Searching for the best lower bound from a fixed number of operators: 6 electrons in 5 orbitals of cyclopropenone with its C3–C4 bond stretched to 2.10 Å

Cyclopropenone (C₃H₂O, SMILES O=C1C=C1, with its heavy atoms numbered from the left), with its C3–C4 bond stretched from 1.35 to 2.10 Å. Bond lengths in Å: C2–C3, C2–C4 1.44. We keep 6 electrons in 5 localized RHF/6-31G orbitals, and freeze the other 22. Filled in the mean field: 1 = σ(C2–C3), 2 = pz(O), 3 = π(C2–C3–C4). Empty: 4 = π*(C3–C4), 5 = σ*(C3–C4).

Let a_p and b_p remove an up and a down electron from orbital p, and E_pq = a_p†a_q + b_p†b_q. Then H = Σ h_pq E_pq + ½ Σ (pq|rs) (E_pq E_rs − δ_qr E_ps) is defined by these rounded integrals, with h_pq = h_qp and (pq|rs) = (qp|rs) = (rs|pq). Any others are set to zero. That can drop small repulsion integrals, apart from their mean field, which we add to h. With that and the rounding, this H is only a model of the active space. Energies are in millihartree.
h11 = −2516, h22 = −2241, h33 = −2085, h44 = −1818, h55 = −1861, h12 = 90, h15 = −8, h25 = −3, h34 = −183
(11|11) = 576, (11|22) = 267, (11|33) = 373, (11|44) = 392, (11|55) = 409, (22|22) = 708, (22|33) = 262, (22|44) = 219, (22|55) = 234, (33|33) = 384, (33|44) = 379, (33|55) = 363, (44|44) = 435, (44|55) = 405, (55|55) = 446
(12|12) = 6, (13|13) = 31, (14|14) = 43, (15|15) = 83, (25|25) = 10, (34|34) = 121, (35|35) = 10, (45|45) = 17
(11|12) = 7, (11|15) = −70, (11|25) = −19, (11|34) = 108, (22|12) = 2, (22|15) = 17, (22|25) = 55, (33|12) = −6, (33|15) = 24, (33|25) = −13, (44|12) = 3, (44|15) = 10, (44|25) = −18, (55|12) = 3, (55|15) = 6, (55|25) = −21
(12|15) = −13, (12|25) = 2, (12|34) = 9, (13|14) = 33, (13|24) = 3, (13|35) = 2, (13|45) = −5, (14|23) = 2, (14|24) = 4, (14|35) = −5, (15|25) = 3, (15|34) = −58

E₀ is the lowest energy of this finite-basis H for 6 electrons with total spin 0. ⟨H⟩ is linear in the moments γ_pq = ⟨E_pq⟩ and Γ(pq|rs) = ⟨E_pq E_rs⟩ − δ_qr γ_ps, the spin-free one- and two-electron reduced density matrices (RDMs). As H is real, we can take the state to be real, with γ_pq = γ_qp and Γ(pq|rs) = Γ(rs|pq) = Γ(qp|sr). Minimizing ⟨H⟩ over all values of the moments that meet a chosen set of necessary conditions is a semidefinite program, and gives a lower bound (the variational 2-RDM method, or bootstrap).

Our operators are the excitations E_pq, the triplet excitations M_pq = √6 b_p†a_q, the singlet pairs S_pq = b_q a_p + b_p a_q, the triplet pairs T_pq = √6 a_q a_p, the hole pairs S† and T†, and c_p = √2 a_p and c†. The square roots only clear fractions. Averaging a state over all directions of its spin leaves γ and Γ unchanged, so we always do so, for trial states too. Then γ and Γ determine the averages of our operators' products. Normal ordering gives
⟨E_pq†E_rs⟩ = δ_pr γ_qs + Γ(qp|rs)
⟨M_pq†M_rs⟩ = 3δ_pr γ_qs − Γ(qp|rs) − 2Γ(qs|rp)
⟨S_pq†S_rs⟩ = Γ(pr|qs) + Γ(ps|qr)
⟨T_pq†T_rs⟩ = Γ(pr|qs) − Γ(ps|qr)
For holes, add 2δ_pq w_rs + 2δ_rs w_pq − δ_ps w_rq − δ_rq w_ps to each Γ(pq|rs), where w = δ − γ.

The N-representability conditions that we impose are:
- Sum rules, two for the number of electrons and one for the total spin: Σ γ_pp = 6, Σ_r Γ(pq|rr) = 5γ_pq and Σ_r Γ(pr|rq) = −γ_pq.
- Box bounds: 0 ≤ γ_pp ≤ 2, 0 ≤ Γ(pp|qq) ≤ 4, and any other γ is within ±1 and Γ within ±2.
- ⟨A†A⟩ ≥ 0 for each single operator A above.
- The square O†O has ⟨O†O⟩ ≥ 0 for every real combination O of the operators in a chosen basis, so that their moment matrix ⟨A†B⟩ is positive semidefinite. It has a block for each type of operator, and the constant 1 counts as type E. Complete blocks give the P (S, T), Q (S†, T†) and G (E, M) conditions.

This H is small enough to diagonalize, so we do that first. To make a trial state, we take the main kets of the exact lowest state, and optimize and round their amplitudes. This trial state, which we don't normalize, gives an upper bound. In its kets, pq creates the singlet pair a_p†b_q† + a_q†b_p†, and pp creates a_p†b_p†.
ψ = 100|11 22 33⟩ − 22|11 22 44⟩ − 8|22 33 55⟩ + 6|15 22 34⟩ − 4|22 33 44⟩ + 3|15 22 33⟩ + 2|22 44 55⟩ + |12 33 55⟩ + |14 22 35⟩ − |22 34 55⟩
Its energy is U ≈ −8527.193, and its correlation energy, counted from its first ket, is 45. The orbitals hold 1.97, 2.00, 1.90, 0.11 and 0.03 electrons, each rounded separately. By the gap we mean U minus the lower bound, and by a gain or loss a rise or fall of the lower bound. We also solve with complete blocks beforehand, and use that bound and E₀ to judge our progress and decide when to stop.

We start with these operators in the basis:
Complete blocks: S, T
The bound is then −9098.

We may add 15 operators, and want the smallest gap. We first choose them greedily. At each step we look for single operators or small groups that would rule out the current minimizer, and shortlist them, mainly by cheap estimates that use ψ. We try each candidate by solving again, and keep the one that raises the bound most per operator. Those that we show or work through are picked afterwards: the winner, and a sample that favours large gains and violations. Choices are made before rounding, and ties or very near ties are broken arbitrarily. Gains, losses and computed bounds follow from the rounded gaps, so a very small gain or loss shows as zero. Moments, matrix entries, weights and other diagnostics are each rounded from unrounded values, so they can disagree in the last digits, or show as zero when small. Numbers are computed in floating point unless they are called proved. Proved bounds are rounded outwards, and the windows between them come from the printed numbers, as do percentages. By the minimizer we mean the optimal moments, taken near their analytic centre if they aren't unique.

The dual solution is a certificate: it writes ⟨H⟩ as the bound plus nonnegative terms, such as weighted squares. A term's slack is its value in ψ, so the slacks add up to the gap and show where the bound, or ψ, falls short. In a tight certificate, an operator's square can therefore have a large weight only if the operator nearly annihilates ψ. A certificate's split into squares isn't unique, so squares that we quote in different places can come from different splits. If a square averages to −v at the minimizer, forcing it up to zero should raise the bound by about kv²/2, where k is its stiffness. A new operator often gains more than that, since it allows other squares too. One extra solve gives the stiffness of every square: 1/k = gᵀ(∇²Φ)⁻¹g, where g is the gradient of that average with respect to the independent moments, and Φ = −μ Σ log det is the interior-point solver's barrier, summed over the blocks and scalar inequalities, at the central path's point with μ = gap/200.

Step 1. The gap is 571. We try 22 candidates, and show 10.
Terms with most slack, taking at most one from each block: the square of T24 − 0.94 T23 − 0.67 T13 − 0.67 T45 + … with weight 16 has 121; the square of S14 + 0.89 S13 + 0.34 S35 − 0.32 S45 + … with weight 72 has 110.
(a) The minimizer has Γ(11|34) = −1.52 (0.01 in ψ; coefficient 216 in ⟨H⟩, counting every term with this moment), γ33 = 1.58, γ34 = −0.01, γ44 = 0.55, Γ(11|33) = 3.12, Γ(11|44) = 1.01, Γ(13|31) = −1.58, Γ(13|41) = 0.53 and Γ(14|41) = −0.37. For O = M13 − M14,
⟨O†O⟩ = [3γ33 − 2Γ(11|33) − Γ(13|31)] + [3γ44 − 2Γ(11|44) − Γ(14|41)] − 2[3γ34 − 2Γ(11|34) − Γ(13|41)] = 0.08 + 0.00 − 4.96 = −4.88, against 0.07 in ψ.
Adding M13 and M14 would give the enlarged matrix the lowest eigenvalue −2.4, whose eigenvector's square has stiffness 75, which suggests a gain of 216. They gain 162.
(b) The minimizer has Γ(13|13) = −1.62 (0.02 in ψ; coefficient 31 in ⟨H⟩) and γ11 = 1.91. For O = M13 − 0.9 M31,
⟨O†O⟩ = [3γ33 − 2Γ(11|33) − Γ(13|31)] + 0.81[3γ11 − 2Γ(11|33) − Γ(13|31)] + 5.4Γ(13|13) = 0.08 + 0.87 − 8.75 = −7.80, against 0.38 in ψ.
Adding M13 and M31 would give eigenvalue −4.3 and stiffness 2.7, so we expect 25. They gain 15.
(c) The minimizer has Γ(11|34) = −1.52 (0.01 in ψ; coefficient 216 in ⟨H⟩). For A = S13† and B = S14†,
⟨A†A⟩ = 2 − γ11 − γ33 + Γ(11|33) + Γ(13|31) = 0.05
⟨A†B⟩ = −γ34 + Γ(11|34) + Γ(13|41) = −0.98, ⟨B†B⟩ = 2 − γ11 − γ44 + Γ(11|44) + Γ(14|41) = 0.19
So O = A + 0.9B has ⟨O†O⟩ = −1.6, against 0.01 in ψ.
Adding S13† and S14† would give eigenvalue −0.86 and stiffness 450, so we expect 166. They gain 102.
Gains from other candidates: E11, E22 and E34 → 129; E11, E22 and E43 → 100; E13, E23 and E31 → 28; M13, M23 and M31 → 28; S11† and S33† → 16; T13† and T14† → 96; T13†, T14† and T23† → 113.
We keep M13 and M14. Since M13 puts an electron into the nearly full σ(C2–C3), it nearly annihilates ψ, and its square averages to only 0.065 there. The new certificate has M13 in the square of M14 − 0.99 M13, with weight 57, and its cross terms with M13 supply −338 of the coefficient −366 of γ34 in ⟨H⟩.

Step 2. The gap is 409. We try 22 candidates, and show 10.
The off-diagonal moments that lower the minimizer's energy most, relative to ψ, are γ12 = −0.81 (0.00 in ψ; coefficient 180 in ⟨H⟩), Γ(11|34) = −0.59 (0.01 in ψ; coefficient 216 in ⟨H⟩), Γ(22|25) = −0.74 (0.00 in ψ; coefficient 110 in ⟨H⟩) and Γ(11|15) = 0.59 (0.06 in ψ; coefficient −140 in ⟨H⟩).
The minimizer has γ12 = −0.81 (0.00 in ψ; coefficient 180 in ⟨H⟩). For A = T14† and B = T24†,
⟨A†A⟩ = 6 − 3γ11 − 3γ44 + Γ(11|44) − Γ(14|41) = 0.03
⟨A†B⟩ = −3γ12 + Γ(12|44) − Γ(14|42) = 2.45, ⟨B†B⟩ = 6 − 3γ22 − 3γ44 + Γ(22|44) − Γ(24|42) = 0.14
So O = A − B has ⟨O†O⟩ = −4.7, against 0.05 in ψ.
Adding T14† and T24† would give eigenvalue −2.4 and stiffness 19, so we expect 55. They gain 34.
Other candidates:
add | lowest eigenvector of the enlarged matrix | eigenvalue −v | eigenvector's square in ψ | k | kv²/2 | gain
M23, M31 | 0.7 M13 − 0.5 M31 − 0.5 M23 + … | −5.4 | 0.14 | 1.7 | 25 | 50
M23, M32 | 0.6 M23 − 0.6 M13 − 0.5 M32 + 0.1 M14 | −4.7 | 0.09 | 1.8 | 20 | 46
M31 | 0.8 M13 − 0.6 M31 + 0.07 M14 | −3.0 | 0.21 | 1.7 | 8 | 7
M41 | 0.7 M14 − 0.6 M13 + 0.3 M41 | −0.70 | 0.74 | 10 | 2 | 9
M45 | 0.7 M13 − 0.7 M14 − 0.2 M45 | −0.14 | 0.042 | 34 | <1 | 0
M53 | 0.7 M13 − 0.6 M14 − 0.5 M53 | −1.2 | 1.2 | 51 | 37 | 40
S11†, S15† | 0.7 S15† − 0.7 S11† | −1.6 | 0.02 | 74 | 95 | 39
S15†, S22†, S25† | 0.7 S22† − 0.5 S15† + 0.5 S25† | −2.1 | 0.01 | 37 | 82 | 45
c1†, c2† | 0.7 c1† − 0.7 c2† | −0.62 | 0.014 | 280 | 54 | 20
We keep M53, which moves an electron from π(C2–C3–C4) to σ*(C3–C4) and flips its spin.

Step 3. The gap is 369. We try 22 candidates, and show 9.
Slack in each block or other part of the certificate, leaving out any that rounds to zero: box bounds 37, single operators 5, M 15, S 238, T 74.
Terms with most slack: the square of S11 − 0.99 S15 + 0.59 S12 + 0.56 S55 + … with weight 26 has 114; the square of T45 + 0.77 T14 + 0.53 T35 + 0.5 T13 + … with weight 22 has 40.
The minimizer has Γ(23|23) = −1.42 (0.00 in ψ; coefficient 0 in ⟨H⟩), γ33 = 1.12 (1.90 in ψ), γ22 = 1.96, Γ(22|33) = 2.18 and Γ(23|32) = −1.10. For O = M23 − 0.7 M32,
⟨O†O⟩ = [3γ33 − 2Γ(22|33) − Γ(23|32)] + 0.49[3γ22 − 2Γ(22|33) − Γ(23|32)] + 4.2Γ(23|23) = 0.10 + 1.28 − 5.96 = −4.58, against 0.15 in ψ.
Adding M23 and M32 would give eigenvalue −5.2 and stiffness 1.3, so we expect 18. They gain 39, and separately they gain 29 and 2.
Other candidates:
add | eigenvector | −v | in ψ | k | kv²/2 | gain
E12, E33, E55 | 0.8 E12 + 0.4 E33 + 0.4 E55 | −1.7 | 0.66 | 63 | 91 | 46
M12, M21 | 0.7 M21 + 0.7 M12 | −5.4 | 0.04 | 1.7 | 25 | 12
M23 | 0.7 M23 − 0.7 M13 − 0.2 M14 + 0.07 M53 | −2.8 | 0.08 | 14 | 55 | 29
M31 | 0.8 M13 − 0.6 M31 + 0.1 M14 + 0.1 M53 | −2.9 | 0.25 | 1.4 | 6 | 9
M35 | 0.7 M13 − 0.6 M35 − 0.4 M53 − 0.1 M14 | −1.1 | 1.0 | 2.5 | 2 | 2
M41 | 0.7 M14 − 0.6 M13 + 0.3 M41 + 0.1 M53 | −0.57 | 0.65 | 11 | 2 | 10
c1†, c2† | 0.7 c2† − 0.7 c1† | −0.84 | 0.012 | 300 | 106 | 59
T14†, T24† | 0.7 T14† − 0.7 T24† | −2.8 | 0.03 | 20 | 78 | 59
We keep c1† and c2†. Since c1† puts an electron into the nearly full σ(C2–C3), it nearly annihilates ψ, and its square averages to only 0.029 there. The new certificate has c1† in the square of c1† − 0.92 c2†, with weight 51, and its cross terms with c1† supply 94 of the coefficient 180 of γ12 in ⟨H⟩.

Step 4. The gap is 310. We try 22 candidates, and show 7.
The minimizer has γ34 = 0.22 (0.01 in ψ; coefficient −366 in ⟨H⟩) and γ44 = 0.42 (0.11 in ψ). For A = T13† and B = T14†,
⟨A†A⟩ = 6 − 3γ11 − 3γ33 + Γ(11|33) − Γ(13|31) = 0
⟨A†B⟩ = −3γ34 + Γ(11|34) − Γ(13|41) = −1.12, ⟨B†B⟩ = 6 − 3γ11 − 3γ44 + Γ(11|44) − Γ(14|41) = 0
So O = A + B has ⟨O†O⟩ = −2.2, against 0.06 in ψ.
Adding T13† and T14† would give eigenvalue −1.1 and stiffness 45, so we expect 27. They gain 13.
Other candidates:
add | eigenvector | −v | in ψ | k | kv²/2 | gain
E34, E43 | 0.9 E34 + 0.4 E43 | −0.41 | 0.13 | 220 | 18 | 13
M21, M22, M25 | 0.6 M21 + 0.6 M22 − 0.5 M25 | −3.9 | <0.01 | 4.7 | 36 | 11
M31 | 0.7 M31 − 0.7 M13 − 0.1 M14 − 0.05 M53 | −4.3 | 0.23 | 1.2 | 11 | 8
M32 | 0.7 M32 + 0.6 M13 − 0.3 M14 − 0.2 M53 | −2.4 | 0.37 | 1.4 | 4 | 3
M41 | 0.7 M14 − 0.6 M13 + 0.4 M41 + 0.1 M53 | −1.3 | 1.2 | 5.7 | 5 | 11
S11†, S15† | 0.8 S15† − 0.7 S11† | −1.0 | 0.02 | 56 | 28 | 15
We keep M41, which moves an electron from σ(C2–C3) to π*(C3–C4) and flips its spin.

Step 5. The gap is 298.9. We try 22 candidates, and show 10.
Off the diagonal, the energy is lowered most by Γ(11|34) = −0.53 (0.01 in ψ; coefficient 216 in ⟨H⟩), Γ(11|15) = 0.69 (0.06 in ψ; coefficient −140 in ⟨H⟩), Γ(22|25) = −0.60 (0.00 in ψ; coefficient 110 in ⟨H⟩) and Γ(34|43) = −0.49 (0.01 in ψ; coefficient 121 in ⟨H⟩).
The minimizer has Γ(22|34) = 0.83 (0.01 in ψ; coefficient 0 in ⟨H⟩), Γ(11|34) = −0.53 (0.01 in ψ; coefficient 216 in ⟨H⟩), Γ(34|43) = −0.49 (0.01 in ψ; coefficient 121 in ⟨H⟩), γ11 = 1.74, γ22 = 1.69, γ44 = 0.49, Γ(11|11) = 1.53, Γ(11|22) = 3.13 and Γ(22|22) = 1.37. For O = E34 + 0.7 E11 − 0.7 E22,
⟨O†O⟩ = [γ44 + Γ(34|43)] + 0.49[γ11 + Γ(11|11)] + 0.49[γ22 + Γ(22|22)] + 1.4Γ(11|34) − 1.4Γ(22|34) − 0.98Γ(11|22) = 0.00 + 1.60 + 1.50 − 0.74 − 1.16 − 3.07 = −1.87, against 0.12 in ψ.
Adding E11, E22 and E34 would give eigenvalue −1.0 and stiffness 95, so we expect 48. They gain 16.0.
Other candidates:
add | eigenvector | −v | in ψ | k | kv²/2 | gain
M11, M15 | 0.8 M15 + 0.7 M11 | −2.1 | 0.02 | 23 | 51 | 23.8
M12, M21 | 0.7 M12 + 0.7 M21 | −4.1 | 0.04 | 0.91 | 7.6 | 0.2
M24 | 0.8 M24 + 0.5 M13 − 0.4 M41 − 0.2 M14 + … | −0.87 | 0.79 | 5.5 | 2.1 | 3.5
M31 | 0.8 M14 − 0.4 M31 − 0.4 M13 + 0.09 M53 + … | −0.24 | 0.056 | 21 | 0.6 | 0.4
M32 | 0.7 M13 + 0.6 M32 − 0.3 M14 − 0.2 M53 + … | −2.8 | 0.39 | 1.2 | 4.7 | 4.2
M35 | 0.6 M14 − 0.5 M35 − 0.5 M13 + 0.2 M53 + … | −0.87 | 0.20 | 6.6 | 2.5 | 3.0
M42 | 0.8 M14 − 0.5 M13 − 0.4 M42 + 0.1 M53 + … | −0.72 | 0.89 | 5.7 | 1.5 | 3.6
T13†, T14† | 0.7 T13† + 0.7 T14† | −1.3 | 0.03 | 47 | 40 | 15.8
T13†, T14†, T23† | 0.7 T13† + 0.6 T14† − 0.4 T23† | −1.6 | 0.02 | 22 | 28 | 21.0
We keep M11 and M15. The new certificate has M11 in the square of M15 + 0.67 M11, with weight 19, and its cross terms with M11 supply −76 of the coefficient −140 of Γ(11|15) in ⟨H⟩.

In tables, O combines the new operators, and perhaps some already in the basis, so that its square has a negative average at the minimizer.

Steps 6 to 9, showing only what we keep:
step | gap | add | O | ⟨O†O⟩ | in ψ | gain
6 | 275.1 | M54 | M13 + 0.5 M54 − 0.4 M14 − 0.4 M41 | −0.54 | 1.2 | 16.6
7 | 258.5 | T13†, T14† | T13† + T14† | −3.0 | 0.06 | 23.0
8 | 235.5 | M31 | M31 − 0.8 M14 | −1.6 | 0.31 | 10.7
9 | 224.8 | E15, E34, E43 | E34 − 0.9 E15 + 0.8 E43 | −2.0 | 0.51 | 55.1

With 15 operators added, the bound is −8696.9 and the gap is 169.7.

Later choices can make earlier ones redundant, so we next try swaps. We take out each of the added operators in turn, try up to 20 likely others in its place, and list the best of them. For up to seven rounds we make the best swap, unless it gains very little. After the first round, a table may show only the best swap and a random sample of the others.

Swap 1. The gap is 169.7.
Slack by part: single operators 2, E 15, M 8, S 114, T 29, T† 1, c† 1.
take out | gap without it | put in | gap then
E15 | 209.4 | E51 | 175.7
E34 | 218.1 | E51 | 209.0
E43 | 221.9 | E51 | 186.3
M11 | 252.1 | M55 | 217.5
M13 | 278.3 | E12 | 256.3
M14 | 287.1 | M34 | 264.2
M15 | 252.1 | E51 | 217.9
M31 | 196.8 | E51 | 175.4
M41 | 171.7 | E51 | 149.1
M53 | 188.4 | E51 | 158.4
M54 | 171.5 | E51 | 148.1
T13† | 192.2 | E12 | 175.3
T14† | 192.2 | E12 | 175.3
c1† | 266.5 | T24† | 190.7
c2† | 266.5 | T24† | 190.7
Without M54, the minimizer has Γ(15|34) = 0.71 (0.21 in ψ; coefficient −116 in ⟨H⟩), γ11 = 1.80, γ33 = 1.71, γ44 = 0.19, Γ(15|43) = −0.17, Γ(15|51) = −0.06, Γ(34|34) = −0.51 and Γ(34|43) = 0.00. For O = E34 − 0.3 E51 + 0.2 E43,
⟨O†O⟩ = [γ44 + Γ(34|43)] + 0.09[γ11 + Γ(15|51)] + 0.04[γ33 + Γ(34|43)] − 0.6Γ(15|34) + 0.4Γ(34|34) − 0.12Γ(15|43) = 0.190 + 0.157 + 0.068 − 0.426 − 0.204 + 0.020 = −0.195, against 0.086 in ψ.
We swap M54 for E51.

Swap 2. The gap is 148.1.
take out | gap without it | put in | gap then
E34 | 215.3 | M45 | 207.8
M41 | 150.4 | E12 | 126.8
M53 | 159.7 | E12 | 135.7
T14† | 178.2 | E12 | 158.5
c2† | 240.7 | T24† | 177.1
Without M41, the minimizer has Γ(12|43) = −0.88 (0.00 in ψ; coefficient 18 in ⟨H⟩), Γ(12|34) = −1.05 (0.00 in ψ; coefficient 18 in ⟨H⟩), γ22 = 1.94, γ33 = 1.71, γ44 = 0.24, Γ(12|21) = −1.74, Γ(34|34) = −0.5 and Γ(34|43) = 0.02. For O = E12 + 0.8 E34 + 0.5 E43,
⟨O†O⟩ = [γ22 + Γ(12|21)] + 0.64[γ44 + Γ(34|43)] + 0.25[γ33 + Γ(34|43)] + 1.6Γ(12|43) + Γ(12|34) + 0.8Γ(34|34) = 0.20 + 0.17 + 0.43 − 1.41 − 1.05 − 0.40 = −2.06, against 0.25 in ψ.
We swap M41 for E12.

Swap 3. The gap is 126.8.
Slack by part: single operators 2, E 10, M 9, S 98, T 6, T† 1, c† 1.
Terms with most slack: the square of S25 − 0.86 S15 + 0.59 S12 + 0.47 S22 + … with weight 20 has 42; the square of E34 − 0.53 E15 + 0.41 E43 − 0.35 E51 + … with weight 68 has 10.
Off the diagonal, the energy is lowered most by γ34 = 0.18 (0.01 in ψ; coefficient −366 in ⟨H⟩), Γ(22|25) = −0.54 (0.00 in ψ; coefficient 110 in ⟨H⟩), Γ(11|25) = 1.09 (0.00 in ψ; coefficient −38 in ⟨H⟩) and Γ(11|15) = 0.28 (0.06 in ψ; coefficient −140 in ⟨H⟩).
take out | gap without it | put in | gap then
E51 | 154.2 | M12 | 145.2
M11 | 201.1 | M55 | 185.4
M13 | 241.2 | M34 | 227.4
M53 | 138.9 | T35† | 124.3
T14† | 161.4 | M34 | 145.4
c1† | 227.7 | T24† | 156.6
Without M53, the minimizer has Γ(15|33) = −1.09 (0.10 in ψ; coefficient 48 in ⟨H⟩) and Γ(13|35) = 0.78 (−0.05 in ψ; coefficient 4 in ⟨H⟩). For A = T13† and B = T35†,
⟨A†A⟩ = 6 − 3γ11 − 3γ33 + Γ(11|33) − Γ(13|31) = 0.24
⟨A†B⟩ = 3γ15 + Γ(13|35) − Γ(15|33) = 2.07, ⟨B†B⟩ = 6 − 3γ33 − 3γ55 + Γ(33|55) − Γ(35|53) = 0.36
So O = A − B has ⟨O†O⟩ = −3.5, against 0.31 in ψ.
We swap M53 for T35†.

Swap 4. The gap is 124.3.
take out | gap without it | put in | gap then
E12 | 154.8 | E21 | 128.0
E15 | 188.7 | M53 | 178.7
E34 | 233.2 | M53 | 202.7
E43 | 189.6 | E21 | 170.9
E51 | 157.0 | M53 | 148.9
M11 | 230.3 | M53 | 198.7
M13 | 235.6 | M34 | 221.9
M14 | 238.6 | M34 | 223.9
M15 | 230.3 | M53 | 198.7
M31 | 167.1 | M12 | 151.4
T13† | 166.7 | E11 | 152.4
T14† | 164.4 | M34 | 147.5
T35† | 138.9 | M53 | 126.8
c1† | 230.6 | T24† | 162.4
c2† | 230.6 | T24† | 162.4
These swaps would gain very little, if anything, so we stop.

A greedy search favours the blocks that it has already opened. So for each block that lacks more than 5 operators at the start, we also try filling it first, and using the others only once it stops gaining. In both stages we undo any last steps that gain little per operator. These are the operators picked, with the gap after each:
Block E first: E11, E22 and E34 → 442; E15 → 391; E33 and E51 → 325; E12 → 258.1; E21 → 197.9; E25 → 162.8; E43 → 123.9; E13, E14 and E31 → 52.7; the constant → 31.8; E23 → 26.26.
Block M first: M13 and M14 → 409; M53 → 369; M23 → 340; M31 → 325; M24 → 313; M15 and M25 → 290.1; M12 and M33 → 256.9; M11 → 232.3; M21 → 201.0; M55 → 187.1; M34 → 178.2; M43 → 151.8.
Block S† first: S13† and S14† → 469; S11† and S15† → 419; S25† → 396; S22† → 347; S12† → 322; S23† → 305; S24† → 284.1; S34† → 257.5; S55† → 244.1; S33† → 231.9; S44† → 222.5; S45† → 216.3.
Block T† first: T13† and T14† → 475; T24† → 443; T45† → 409; T35† → 375; T23† → 359; T15† and T25† → 341; S13† and S14† → 275.7; S11† and S15† → 208.9; S33† → 191.0; M22 and M25 → 154.0.
We also try a beam search, with a tighter shortlist. It extends each basis by only its most promising candidates, and keeps the best four such bases of each size, counting those with equal gaps as one. It picks these, with the gap after each: M13 and M14 → 409; M53 → 369; T14† and T24† → 310; T23† → 292.8; T35† → 281.1; S22† and S25† → 234.4; S11† → 227.3; S15† → 199.1; S34† → 168.3; S12† → 150.2; S33† → 139.0; S44† → 125.1.

We can also work downwards, by completing blocks and then repeatedly dropping the new operators that the certificate needs least, until few enough are left:
blocks completed | new operators | gap with them all | left after pruning | gap
E | 26 | 10.52 | 1, E11, E12, E13, E14, E15, E21, E25, E31, E33, E34, E43, E44, E51, E55 | 30.6
M | 25 | 91.9 | M11, M12, M13, M14, M15, M21, M25, M31, M33, M34, M43, M44, M51, M54, M55 | 159.2
all | 86 | 2.672 | 1, E11, E12, E15, E34, E43, E51, S11†, S12†, S13†, S14†, S23†, S34†, S35†, T12† | 142.8

The best choice that we kept is the constant, E11, E12, E13, E14, E15, E21, E22, E23, E25, E31, E33, E34, E43 and E51, with a gap of 26.26 against the greedy 169.7. It has 3 operators in common with the greedy choice.

Completing every block, which gives all of P, Q and G, would leave a gap of 2.672. Adding the T1 and T2 conditions as well, ⟨O†O + OO†⟩ ≥ 0 for every cubic O, would leave 0.781.

The sum-of-squares certificate for the conditions that we chose, rounded to rational numbers and verified in exact arithmetic, proves E₀ ≥ −8553.46. These are some of its main squares:
weight | operator | slack
156 | E15 − 0.45 E11 − 0.36 E34 + 0.84 + … | 2.9
75 | E34 + 0.53 E11 + 0.26 E43 − 0.99 + … | 1.2
70 | S45 − 0.08 S35 − 0.07 S14 − 0.07 S13 + … | 0.1
55 | S44 + 0.26 S33 + 0.2 S11 − 0.11 S34 + … | 5.6
46 | S55 − 0.16 S15 + 0.15 S11 − 0.12 S25 + … | 1.6
6.6 | T35 − 0.85 T14 − 0.78 T45 − 0.65 T24 + … | 1.7
To see why E34 and E43 go together, note that E34|11 22 44⟩ = E43|11 22 33⟩. These kets have amplitudes −22 and 100 in ψ, so they cancel in E34 + 0.22 E43. Its square averages to 0.024 in ψ, against 0.11 for E34 alone.
Note that S45|15 22 34⟩ = S13|11 22 33⟩ and S45|14 22 35⟩ = S13|11 22 33⟩. In ψ, |15 22 34⟩, |14 22 35⟩ and |11 22 33⟩ have amplitudes 6, 1 and 100, so they cancel in S45 − 0.07 S13. Its square averages to 0.00070 in ψ, against 0.010 for S45 alone.
Note that S44|11 22 44⟩ = S33|11 22 33⟩. These kets have amplitudes −22 and 100 in ψ, so they cancel in S44 + 0.22 S33. Its square averages to 0.0066 in ψ, against 0.19 for S44 alone.

With the trial state, we have proved −8553.46 ≤ E₀ ≤ −8527.19, a window of 26.27, or 58% of ψ's correlation energy. Our earlier diagonalization gave E₀ ≈ −8527.93, so the lower bound is off by 25.53 and the upper by 0.74.